Is there a gap in a four-state chain with the moves 21 ↔ 30 and 22 ↔ 31?

Each site of an infinite chain has the states |0⟩, |1⟩, |2⟩, |3⟩, and H = Σhᵢ, where hᵢ acts on 2 consecutive sites as P₁ + P₂ + (1/2)P₃, with orthogonal projectors on
P₁: |21⟩ + 3|30⟩
P₂: |22⟩ − 3|31⟩
P₃: |23⟩
Bound Δ, the infimum of the positive spectrum over all finite defects and domain walls between zero-energy states.

All bounds are rounded outwards (lower ones down, upper ones up). The percentage width comes from the printed bounds.

The moves conserve the count N(1) + 2N(2) + 3N(3). Up to period 3, the repeating patterns on which no term acts are 0, 1, 3, 01, 02, 001, 002, 011, 012 and 032.

Upper bounds. H maps a finite defect in such patterns only to other shapes and positions of it, and any positive level among these is at least Δ. A search of thousands of defects for low levels gave these examples:
- …333 000… and …333 21 000… form a closed class, which stays in place. On it 10H = [[9,3], [3,1]]. Here there is 1 zero mode, and the next level is 1.
- …333 1 333… and …333 22 333… form a closed class, which stays in place. On it 10H = [[9,−3], [−3,6]]. Here the lowest level is (15 − 3√5)/20 ≤ 0.4146.
- …333 111…, …333 22 111… and …333 230 111… form a closed class, which stays in place. On it 10H = [[9,−3,0], [−3,2,3], [0,3,14]]. Here the lowest level is at most 0.0307355, a root of 200x³ − 500x² + 308x − 9.

On 3 sites, h₁+h₂ splits the strings on which it acts into connected classes:
021 030 (and 10 more with this spectrum): [[1,3], [3,9]]/10, eigenvalues 0, 1
023 (and 4 more with this spectrum): 1/2
221 230 311 (and 1 more with this spectrum): [[2,3,−3], [3,14,0], [−3,0,9]]/10, characteristic polynomial 200x³ − 500x² + 308x − 9, eigenvalues 0.0307, 0.989, 1.48
223 313: [[6,−3], [−3,9]]/10, characteristic polynomial 20x² − 30x + 9, eigenvalues (15 − 3√5)/20, (15 + 3√5)/20

Lower bounds. Let εₘ be the least nonzero level of m consecutive terms with open ends. Terms more than 1 apart commute, so their products are ≥ 0, and ‖h‖ ≤ 1. Squaring the block and adding its translates, as Knabe did, then gives Δ ≥ (mεₘ − 1)/(m − 1), which no length below makes positive. More flexibly, a semidefinite program makes Σᵢⱼhᵢhⱼ/(m − |i − j|) − γΣhᵢ/m + Y⊗1 − 1⊗Y ≥ 0 on the block, where Y acts on the excited states of m − 1 terms, within each class of strings that they connect. Over all translates Y cancels and only distant products are missing, so H² ≥ γH and Δ ≥ γ.
m | largest matrix | εₘ ≥ | in the class of | unknowns in Y | γ | seconds
2 | 3 | 0.0307 | 221 | 3 | fails (≈ −0.19) | 0.03
3 | 5 | 0.0307 | 0221 | 31 | 0.0307354 | 0.2
4 | 8 | 0.0307 | 00221 | – | not run | 0.06
5 | 13 | 0.0307 | 000221 | – | not run | 0.2

What mattered at m = 3. Each version of that inequality is limited by a worst block state (uncertified), whose products at distance 0, 1, … add up to about the best γ, in units of its energy. With Y = 0 it has 28, 51, 21% of its energy on successive terms (averaged over degenerate states), whereas Y forces equal shares.
version | % of its energy in the leading parts of h | products by distance | γ
Y = 0 | P₃: 61, P₁: 24, P₂: 15 | 0.693, −0.987, ≈0 | none
no products beyond distance 1 | P₃: 67, P₁: 24, P₂: 9 | 0.6655, −0.6347 | 0.0307354
full | P₃: 67, P₁: 24, P₂: 9 | 0.6655, −0.6347, ≈0 | 0.0307354

So 0.0307354 ≤ Δ ≤ 0.0307355, a width of under 0.001% of the upper bound.